A quantum dot of 19 unit cubes in two layers

Layer 1:
· A · · ·
B C D E ·
F G H I ·
J · · · ·

Layer 2:
· · · · ·
K L M N ·
O P Q R S
· · · · ·

Layers are stacked along z, with x to the right and y up the page. Bound the lowest eigenvalue λ of the continuum −∇² in the union of A to S, with ψ = 0 on its surface. Then bound the probabilities of some well-occupied cubes.

Bounds, including those on probabilities, are rounded outwards (lower ones down, upper ones up). Gaps and the probabilities' ranges come from the printed bounds.

Enlarging the dot lowers λ, so the enclosing 5×4×2 box gives λ ≥ π²(1/25 + 1/16 + 1/4) ≥ 3.479. The ball of the same volume 19, with a radius just under 1.6554, lies lower too (Faber–Krahn), so λ ≥ π²/1.6554² ≥ 3.601. Along a wall-to-wall chord of length ℓ, the kinetic energy is at least π²/ℓ² per unit probability. Summed over the axis-parallel chords through a point, 1/ℓ² is 1/16 + 1/9 + 1/4 = 61/144 in B, C, F and G; 1/25 + 1/4 + 1/4 = 27/50 in O, P, Q and R; 1/16 + 1/4 + 1/4 = 9/16 in D, E, H, I, K, L, M and N; 1/25 + 1 + 1 = 51/25 in S; 1/9 + 1 + 1 = 19/9 in A and J. So λ ≥ 61π²/144 ≥ 4.180.

A plane section, which costs at least its own lowest level (certified separately), can replace two of the chords. Each cube then pays for its section and for the chord normal to it.

normal | sections and their lower bounds | a cheapest cube | λ ≥
x | ACGLP, BFJKO 4.69; DHMQ, EINR 4.93; S 19.73 | O: 4.69 + π²/25 | 5.08
y | FGHIOPQRS 3.05; BCDEKLMN 3.08; A, J 19.73 | F: 3.05 + π²/9 | 4.14
z | ABCDEFGHIJ 2.84; KLMNOPQRS 3.05 | B: 2.84 + π²/4 | 5.30

The inscribed 4×2×2 box BCDEFGHIKLMNOPQR gives λ ≤ 9π²/16 ≤ 5.552. A better trial state mixes the normalized ground states of three boxes, each extended by zero: u₁ on BCDEFGHIKLMNOPQR (4×2×2, level 5.552), u₂ on ACG (1×3×1, level 20.84) and u₃ on BFJ (1×3×1, level 20.84). Where they overlap, (∫uᵢuⱼ, ∫∇uᵢ·∇uⱼ) is (0.281, 1.18) for u₁u₂; (0.116, 0.489) for u₁u₃. These are rounded to the safe side, and ψ = 100u₁ + 3u₂ + u₃ has ∫ψ² ≥ 10201.8 and ∫|∇ψ|² ≤ 56534.2, so λ ≤ 5.542.

Hersch's method gives each shared face its own number p, and adds p∫ψ² over that face to the energy on one side and −p∫ψ² on the other, which changes nothing in total. Each cube then separates into intervals with these Robin coefficients at their ends (∞ at walls), and λ is at least the lowest cube's level. The table gives each interval's two coefficients and its ground state, with rounded constants and coordinates measured within the cube, and adds up the exact levels, each rounded down.

cube | x ends: ground state | y | z | level ≥
A | (∞, ∞): sin(πx) | (−3.78, ∞): sinh(3.78(1−y)) | (∞, ∞): sin(πz) | 9.869 − 14.259 + 9.869 = 5.479
B | (∞, −0.96): sin(0.345x) | (0.12, ∞): sin(1.64(1−y)) | (∞, 0.06): sin(1.61z) | 0.119 + 2.701 + 2.585 = 5.405
C | (0.96, 0.23): cos(0.995x − 0.77) | (0, 3.78): cos(1.25y) | (∞, 0.2): sin(1.69z) | 0.989 + 1.565 + 2.851 = 5.405
D | (−0.23, 0.77): cos(0.554x + 0.39) | (0.06, ∞): sin(1.61(1−y)) | (∞, 0.03): sin(1.59z) | 0.306 + 2.585 + 2.527 = 5.418
E | (−0.77, ∞): sin(0.812(1−x)) | (−0.05, ∞): sin(1.54(1−y)) | (∞, −0.04): sin(1.54z) | 0.659 + 2.366 + 2.386 = 5.411
F | (∞, −0.55): sin(1.11x) | (3.78, −0.12): sin(1.17y + 0.30) | (∞, 0.18): sin(1.68z) | 1.234 + 1.365 + 2.814 = 5.413
G | (0.55, 0.03): cos(0.705x − 0.66) | (∞, 0): sin(πy/2) | (∞, −0.01): sin(1.56z) | 0.497 + 2.467 + 2.447 = 5.411
H | (−0.03, 0.78): cos(0.759x + 0.039) | (∞, −0.06): sin(1.53y) | (∞, 0.01): sin(1.58z) | 0.576 + 2.345 + 2.487 = 5.408
I | (−0.78, ∞): sin(0.795(1−x)) | (∞, 0.05): sin(1.60y) | (∞, −0.12): sin(1.49z) | 0.631 + 2.566 + 2.221 = 5.418
J | (∞, ∞): sin(πx) | (∞, −3.78): sinh(3.78y) | (∞, ∞): sin(πz) | 9.869 − 14.259 + 9.869 = 5.479
K | (∞, −0.79): sin(0.777x) | (0, ∞): cos(πy/2) | (−0.06, ∞): sin(1.53(1−z)) | 0.604 + 2.467 + 2.345 = 5.416
L | (0.79, 0.1): cos(0.859x − 0.74) | (0.08, ∞): sin(1.62(1−y)) | (−0.2, ∞): sin(1.43(1−z)) | 0.738 + 2.624 + 2.050 = 5.412
M | (−0.1, 0.76): cos(0.690x + 0.14) | (0.03, ∞): sin(1.59(1−y)) | (−0.03, ∞): sin(1.55(1−z)) | 0.475 + 2.527 + 2.407 = 5.409
N | (−0.76, ∞): sin(0.828(1−x)) | (−0.13, ∞): sin(1.48(1−y)) | (0.04, ∞): sin(1.60(1−z)) | 0.686 + 2.200 + 2.546 = 5.432
O | (∞, −0.7): sin(0.921x) | (∞, 0): sin(πy/2) | (−0.18, ∞): sin(1.45(1−z)) | 0.847 + 2.467 + 2.093 = 5.407
P | (0.7, 0.05): cos(0.789x − 0.73) | (∞, −0.08): sin(1.52y) | (0.01, ∞): sin(1.58(1−z)) | 0.622 + 2.304 + 2.487 = 5.413
Q | (−0.05, 0.79): cos(0.747x + 0.067) | (∞, −0.03): sin(1.55y) | (−0.01, ∞): sin(1.56(1−z)) | 0.557 + 2.407 + 2.447 = 5.411
R | (−0.79, 3.78): sin(0.0436(1−x) + 0.012) | (∞, 0.13): sin(1.65y) | (0.12, ∞): sin(1.64(1−z)) | 0.001 + 2.720 + 2.701 = 5.422
S | (−3.78, ∞): sinh(3.78(1−x)) | (∞, ∞): sin(πy) | (∞, ∞): sin(πz) | −14.259 + 9.869 + 9.869 = 5.479

Hence λ ≥ 5.405, set by B and C, which beats the planes' 5.30. Subdividing tightens this. Each row below uses the optimal p on its grid for the lower bound, and Rayleigh–Ritz with piecewise triquadratic functions for the upper one. Graded parts grow as 1:3:5 from both ends.

parts per side | numbers p | functions | lower | upper | gap/upper | time
1 | 31 | 69 | 5.413 | 5.534 | 2.2% | 10 ms
2 equal | 352 | 843 | 5.435 | 5.489 | 0.98% | 50 ms
4 equal | 3232 | 8151 | 5.456 | 5.482 | 0.47% | 0.8 s
4 graded | 3232 | 8151 | 5.463 | 5.480 | 0.31% | 0.7 s
6 graded | 11376 | 29219 | 5.4703 | 5.4783 | 0.15% | 8.9 s

Add a potential ±v where the ground state has probability P. As a trial state it gives λ(±v) ≤ λ ± vP, so with λ ≤ 5.4783, Hersch's lower bounds on λ(+v) and λ(−v) confine P.

place | v | λ(+v) ≥ | λ(−v) ≥ | proved range of P | best trial state
C | 1 | 5.5709 | 5.3363 | 9.2% to 14.2% | 11.5%
L | 1 | 5.5612 | 5.3498 | 8.2% to 12.9% | 10.5%
G | 1 | 5.5589 | 5.3524 | 8.0% to 12.6% | 10.3%